Thermal correlation of the spin-½ XY model on the dual bow-tie lattice with two types of bond at T = 6

The infinite dual bow-tie lattice has sites A, B and C in each cell (x,y). With a bare letter meaning cell 0, the bonds of type 1 are the translates of A–B, A–B(1,0), B–C and B–C(−1,0); those of type 2 are the translates of A–C(0,−1). Each site has Pauli matrices X, Y, Z, and H is the sum of −XᵢXⱼ − YᵢYⱼ over bonds of type 1 and (1/2) XᵢXⱼ + (1/2) YᵢYⱼ over bonds of type 2. Bound ⟨X₁X₂⟩, where spin 1 is on A and spin 2 is on B, in any equilibrium state at temperature T = 6 that has all of H's symmetries.

Bounds are rounded outwards (lower ones down, upper ones up), unless marked "about". Gaps come from the printed numbers.

In equilibrium no local operator a can lower the free energy, which gives the energy–entropy balance ⟨a†[H,a]⟩/T ≥ ⟨a†a⟩ ln(⟨a†a⟩/⟨aa†⟩). The right side is convex, and so at least its tangent (1 + t)⟨a†a⟩ − c⟨aa†⟩ whenever c ≥ eᵗ.

Number the nearby sites 3 = B(1,0), 4 = C(0,−1), 5 = A(−1,0), 6 = C, 7 = C(−1,0). Then [H, X₁] = 2iZ₁Y₂ + 2iZ₁Y₃ − iZ₁Y₄ and [H, Z₁] = 2iY₁X₂ − 2iX₁Y₂ + 2iY₁X₃ − 2iX₁Y₃ − iY₁X₄ + iX₁Y₄, and so on. Symmetry, with complex conjugation, reduces the averages needed below to m₁ = ⟨X₁X₂⟩, m₂ = ⟨Z₁Z₂⟩, m₃ = ⟨X₁X₅⟩, m₄ = ⟨X₁X₆⟩, m₅ = ⟨X₁X₇⟩, m₆ = ⟨X₁X₄⟩, m₇ = ⟨X₂X₃⟩ and m₈ = ⟨X₂X₄⟩. Each inequality is scaled to whole numbers.

For a lower bound:
a = Z₂ has ⟨a†a⟩ = 1, ⟨aa†⟩ = 1 and ⟨a†[H,a]⟩ = 16m₁, and with t = 0, c = 1 gives m₁ ≥ 0.
So m₁ ≥ 0.

For an upper bound:
a = X₁X₂ + Y₁Y₂ + Z₁Z₂ has ⟨a†a⟩ = 3 − 4m₁ − 2m₂, ⟨aa†⟩ = 3 − 4m₁ − 2m₂ and ⟨a†[H,a]⟩ = 32m₁ − 8m₃ − 8m₄ − 8m₅ − 4m₆ − 8m₇ + 4m₈, and with t = 0, c = 1 gives 8m₁ − 2m₃ − 2m₄ − 2m₅ − m₆ − 2m₇ + m₈ ≥ 0.
a = X₂ + X₁ + iY₁Z₂ + iZ₁Y₂ has ⟨a†a⟩ = 4 + 8m₁ − 4m₂, ⟨aa†⟩ = 4 + 4m₂ and ⟨a†[H,a]⟩ = 8 + 48m₁ − 8m₂ + 8m₃ + 8m₄ + 8m₅ − 4m₆ + 8m₇ − 4m₈, and with t = 1, c = 11/4 gives 13 − 24m₁ + 53m₂ + 4m₃ + 4m₄ + 4m₅ − 2m₆ + 4m₇ − 2m₈ ≥ 0.
a = Z₂ + iX₁Y₂ − iY₁X₂ − Z₁ has ⟨a†a⟩ = 4 + 8m₁ − 4m₂, ⟨aa†⟩ = 4 − 8m₁ − 4m₂ and ⟨a†[H,a]⟩ = 16 + 64m₁ − 16m₂ + 8m₃ + 8m₄ + 8m₅ − 4m₆ + 8m₇ − 4m₈, and with t = 3/2, c = 9/2 gives 16 − 68m₁ − 16m₂ + 2m₃ + 2m₄ + 2m₅ − m₆ + 2m₇ − m₈ ≥ 0.
Added with weights 11, 2, 7, these make 138 − 436m₁ − 6m₂ − 22m₆ ≥ 0. As no m exceeds 1 in size, m₁ ≤ 83/218, about 0.381.

Imposing this for every a on k connected sites, at 12 equally spaced t up to ±1.1, with stationarity and positive density matrices on k + 1 sites, is a semidefinite program. Gaps are relative to a 14-site cluster's uncertified 0.16.
k | shapes of k sites | unknown averages | m₁ ≥ | m₁ ≤ | gap | time
1 | 2 | 4 | −0.002 | 1.000 | 626% | 0.2 s
2 | 2 | 14 | 0.085 | 0.312 | 142% | 0.2 s
3 | 5 | 125 | 0.112 | 0.242 | 81% | 3 s

At k = 3, the range is [−0.632, 0.632] without the balance inequalities, [0.111, 0.623] with only the negative t, [0.095, 0.242] with only the positive t, and [0.110, 0.248] with four t up to ±0.9. Leaving out stationarity gives [0.112, 0.244]. At other temperatures, with the t spaced to suit, it is [0.038, 0.046] at T = 24, [0.069, 0.101] at T = 12, [0.151, 0.523] at T = 3 and [0.167, 0.622] at T = 3/2.